A rank-one comparison for the transverse-field Ising model on a graph of five sites and five bonds

Each site has a spin ½ with Pauli matrices X, Y, Z, and a string is a product of these. Enclose the lowest eigenvalue E₀ of
  (a) H = −2Z₁Z₂ − Z₂Z₃ − Z₂Z₄ − Z₃Z₄ − 2Z₄Z₅ − 4X₁ − 5X₂ − 4X₃ − 5X₄ − 4X₅
  (b) H = −Z₁Z₂ − 2Z₂Z₃ − Z₂Z₄ − 2Z₃Z₄ − Z₄Z₅ − 5X₁ − 4X₂ − 5X₃ − 4X₄ − 5X₅
  (c) H = 2Z₁Z₂ + Z₂Z₃ + 2Z₂Z₄ + Z₃Z₄ + 2Z₄Z₅ − 3X₁ − 2X₂ − 3X₃ − 2X₄ − 3X₅

Bounds, including intermediate ones, are rounded outwards (lower ones down, upper ones up). Percentages come from the rounded numbers as printed.

(a) Write H = T + V, with T the field. Flipping all spins changes neither. In the Z basis and in binary order from all up, with the first spin kept up, V = −7, −3, 1, −3, −3, 1, 1, −3, 1, 5, 5, 1, 1, 5, 1, −3. Adding the two minima gives E₀ ≥ −22 − 7 = −29.

By Perron–Frobenius the ground state is even under that flip, and an even excitation of T's ground state φ reverses at least two X's. In the even sector, T's lowest level is −22 and its next is Δ = 2(4 + 4) = 16 higher, so there T ≥ −6 − 16|φ⟩⟨φ|. With D = V + 16.73, this gives H + 22.73 ≥ D − Δ|φ⟩⟨φ|. As D is positive, the right side is nonnegative just when ⟨φ|D⁻¹|φ⟩ ≤ 1/Δ, and φ weights all configurations equally. Counting equal values of V together, 16⟨φ|D⁻¹|φ⟩ is
  1/9.73 + 5/13.73 + 7/17.73 + 3/21.73 ≤ 0.9999 ≤ 16/16,
which proves E₀ ≥ −22.73.

For an upper bound, take these blocks side by side (unnormalized, with Z = 1 on ↑):
  5|↑↑⟩ + 4|↑↓⟩ + 4|↓↑⟩ + 5|↓↓⟩ on sites 1 and 2, with ⟨X₁⟩ = ⟨X₂⟩ = 40/41, ⟨Z₂⟩ = 0, ⟨Z₁Z₂⟩ = 9/41
  |↑⟩ + |↓⟩ on site 3, with ⟨X₃⟩ = 1, ⟨Z₃⟩ = 0
  5|↑↑⟩ + 4|↑↓⟩ + 4|↓↑⟩ + 5|↓↓⟩ on sites 4 and 5, with ⟨X₄⟩ = ⟨X₅⟩ = 40/41, ⟨Z₄⟩ = 0, ⟨Z₄Z₅⟩ = 9/41
A term's mean is the product of its parts' means in the blocks. This gives ⟨H⟩ = −2·(9/41) − 2·(9/41) − 4·(40/41) − 5·(40/41) − 4 − 5·(40/41) − 4·(40/41) = −920/41 ≤ −22.4390.

Hence −22.73 ≤ E₀ ≤ −22.4390, a gap of 66% of the trial energy's depth below the lowest level of the field alone (at −22). Numerically (uncertified) E₀ ≈ −22.6251, so the upper bound has 64% of the slack.

(b) Now V = −7, −5, 1, −1, 1, 3, 1, −1, 1, 3, 5, 3, 1, 3, −3, −5. Adding the two minima gives E₀ ≥ −23 − 7 = −30.

In the even sector, T's lowest level is −23 and its next is Δ = 2(4 + 4) = 16 higher, so there T ≥ −7 − 16|φ⟩⟨φ|. With D = V + 16.8, this gives H + 23.8 ≥ D − Δ|φ⟩⟨φ|. Then 16⟨φ|D⁻¹|φ⟩ is
  1/9.8 + 2/11.8 + 1/13.8 + 2/15.8 + 5/17.8 + 4/19.8 + 1/21.8 ≤ 0.9994 ≤ 16/16,
which proves E₀ ≥ −23.8.

For an upper bound, take these blocks side by side:
  |↑⟩ + |↓⟩ on site 1, with ⟨X₁⟩ = 1, ⟨Z₁⟩ = 0
  3|↑↑↑⟩ + 2|↑↑↓⟩ + 2|↑↓↑⟩ + 2|↑↓↓⟩ + 2|↓↑↑⟩ + 2|↓↑↓⟩ + 2|↓↓↑⟩ + 3|↓↓↓⟩ on sites 2, 3 and 4, with ⟨X₂⟩ = ⟨X₃⟩ = ⟨X₄⟩ = 20/21, ⟨Z₂⟩ = ⟨Z₄⟩ = 0, ⟨Z₂Z₃⟩ = ⟨Z₂Z₄⟩ = ⟨Z₃Z₄⟩ = 5/21
  |↑⟩ + |↓⟩ on site 5, with ⟨X₅⟩ = 1, ⟨Z₅⟩ = 0
This gives ⟨H⟩ = −2·(5/21) − 5/21 − 2·(5/21) − 5 − 4·(20/21) − 5·(20/21) − 4·(20/21) − 5 = −165/7 ≤ −23.5714.

Hence −23.8 ≤ E₀ ≤ −23.5714, a gap of 40% of the trial energy's depth below the lowest level of the field alone (at −23). Numerically E₀ ≈ −23.7012, so the upper bound has 57% of the slack.

(c) Now V = 8, 4, −2, 2, 4, 0, −2, 2, −2, −6, −4, 0, −2, −6, 0, 4. Adding the two minima gives E₀ ≥ −13 − 6 = −19.

In the even sector, T's lowest level is −13 and its next is Δ = 2(2 + 2) = 8 higher, so there T ≥ −5 − 8|φ⟩⟨φ|. With D = V + 9.68, this gives H + 14.68 ≥ D − Δ|φ⟩⟨φ|. Then 16⟨φ|D⁻¹|φ⟩ is
  2/3.68 + 1/5.68 + 4/7.68 + 3/9.68 + 2/11.68 + 3/13.68 + 1/17.68 ≤ 1.9974 ≤ 16/8,
which proves E₀ ≥ −14.68.

For an upper bound, start from the state with X₁ = X₂ = X₃ = X₄ = X₅ = 1. With c = cos θ and s = sin θ, U = exp(iθG/2) has U†PU = cP + i·sPG if P anticommutes with G. Apply U in turn for
  G = Z₂Y₄, c₁ = 15/17, s₁ = −8/17
  G = Y₁Z₂, c₂ = 12/13, s₂ = −5/13
  G = Z₄Y₅, c₃ = 12/13, s₃ = −5/13
Only products of the fixed strings have nonzero means in the starting state, so ⟨Z₁Z₂⟩ = s₂ = −5/13, ⟨Z₂Z₃⟩ = ⟨Z₃Z₄⟩ = 0, ⟨Z₂Z₄⟩ = s₁ = −8/17, ⟨Z₄Z₅⟩ = s₃ = −5/13, ⟨X₁⟩ = c₂ = 12/13, ⟨X₂⟩ = c₁c₂ = 180/221, ⟨X₃⟩ = 1, ⟨X₄⟩ = c₁c₃ = 180/221, ⟨X₅⟩ = c₃ = 12/13. This gives ⟨H⟩ = 2·(−5/13) + 2·(−8/17) + 2·(−5/13) − 3·(12/13) − 2·(180/221) − 3 − 2·(180/221) − 3·(12/13) = −3155/221 ≤ −14.2760.

Hence −14.68 ≤ E₀ ≤ −14.2760, a gap of 32% of the trial energy's depth below the lowest level of the field alone (at −13). Numerically E₀ ≈ −14.3854, so the lower bound has 73% of the slack.